A particle in an octomino

· · A ·
B C D E
F G H ·

A to H are unit squares. Bound the lowest eigenvalue λ of the continuum −∇² in the lettered region, with ψ = 0 on its walls. Which shared edges matter most to the lower bound?

Bounds are rounded outwards (lower ones down, upper ones up). Gaps, losses and percentages come from the printed bounds.

Enlarging the region lowers λ, so the enclosing 4×3 box gives λ ≥ π²(1/16 + 1/9) ≥ 1.713. Rounding it into a disc of the same area 8 also lowers it (Faber–Krahn), so λ ≥ 2.4048²π/8 ≥ 2.271. Along a wall-to-wall chord of length ℓ, the kinetic energy is at least π²/ℓ² per unit probability. Summed over the axis-parallel chords through a point, 1/ℓ² is 1/16 + 1/9 = 25/144 in D; 1/9 + 1/9 = 2/9 in H; 1/16 + 1/4 = 5/16 in B and C; 1/9 + 1/4 = 13/36 in F and G; 1/16 + 1 = 17/16 in E; 1/9 + 1 = 10/9 in A. So λ ≥ 25π²/144 ≥ 1.713.

The inscribed 3×2 rectangle BCDFGH gives λ ≤ 13π²/36 ≤ 3.565. A better trial state mixes the normalized ground states of three rectangles, each extended by zero: u₁ on BCDFGH (3×2, level 3.565), u₂ on BCDE (4×1, level 10.49) and u₃ on ADH (1×3, level 10.97). Where they overlap, (∫uᵢuⱼ, ∫∇uᵢ·∇uⱼ) is (0.534, 1.65) for u₁u₂; (0.290, 0.637) for u₁u₃; (0.415, 0.712) for u₂u₃. These are rounded to the safe side, and ψ = 50u₁ + 2u₂ + 3u₃ has ∫ψ² ≥ 2711.78 and ∫|∇ψ|² ≤ 9582.834, so λ ≤ 3.534.

Hersch's method gives each shared edge its own number p, and adds p∫ψ² over that edge to the energy on one side and −p∫ψ² on the other, which changes nothing in total. Each square then separates into intervals with these Robin coefficients at their ends (∞ at walls), and λ is at least the lowest square's level. The table gives each interval's two coefficients and its ground state, with rounded constants and coordinates measured within the square, and adds up the exact levels, each rounded down.

square | x ends: ground state | y ends: ground state | level ≥
A | (∞, ∞): sin(πx) | (−2.6, ∞): sinh(2.57(1−y)) | 9.86 − 6.61 = 3.25
B | (∞, −0.7): sin(0.921x) | (0, ∞): cos(πy/2) | 0.84 + 2.46 = 3.30
C | (0.7, 0): cos(0.751(1−x)) | (0.1, ∞): sin(1.63(1−y)) | 0.56 + 2.66 = 3.22
D | (0, 2.6): cos(1.15x) | (0.4, 2.6): sin(1.37(1−y) + 0.48) | 1.33 + 1.87 = 3.20
E | (−2.6, ∞): sinh(2.57(1−x)) | (∞, ∞): sin(πy) | −6.61 + 9.86 = 3.25
F | (∞, −0.7): sin(0.921x) | (∞, 0): sin(πy/2) | 0.84 + 2.46 = 3.30
G | (0.7, 0.4): cos(0.995x − 0.61) | (∞, −0.1): sin(1.50y) | 0.99 + 2.26 = 3.25
H | (−0.4, ∞): sin(1.26(1−x)) | (∞, −0.4): sin(1.26y) | 1.59 + 1.59 = 3.18

Hence λ ≥ 3.18, set by H. Subdividing tightens this. Each row below uses the optimal p on its grid for the lower bound, and Rayleigh–Ritz with piecewise biquadratic functions for the upper one. Graded parts grow as 1:3:5:… from both ends.

parts per side | numbers p | functions | lower | upper | gap/upper | time
1 | 9 | 19 | 3.23 | 3.41 | 5.3% | 8 ms
2 equal | 50 | 101 | 3.28 | 3.39 | 3.2% | 10 ms
4 equal | 228 | 457 | 3.325 | 3.373 | 1.4% | 30 ms
8 equal | 968 | 1937 | 3.348 | 3.370 | 0.65% | 0.1 s
8 graded | 968 | 1937 | 3.3577 | 3.3675 | 0.29% | 0.1 s
16 graded | 3984 | 7969 | 3.3643 | 3.3672 | 0.086% | 0.5 s

The certificate's 3.18 closes 83% of the gap between Faber–Krahn's 2.271 and the upper bound 3.3672.

The undivided squares give 3.239 with optimal p. Here one edge at a time is held at p = 0, a plain Neumann cut, and the others are re-optimized.

edge | size of its best p | λ ≥ | loss
A–D | 2.60 | 2.761 | 0.478
D–E | 2.60 | 2.818 | 0.421
F–G | 0.74 | 3.118 | 0.121
B–C | 0.72 | 3.128 | 0.111
D–H | 0.44 | 3.160 | 0.079
G–H | 0.34 | 3.197 | 0.042
C–G | 0.09 | 3.230 | 0.009
C–D | 0.01 | 3.239 | <0.001
B–F | 0.02 | 3.239 | <0.001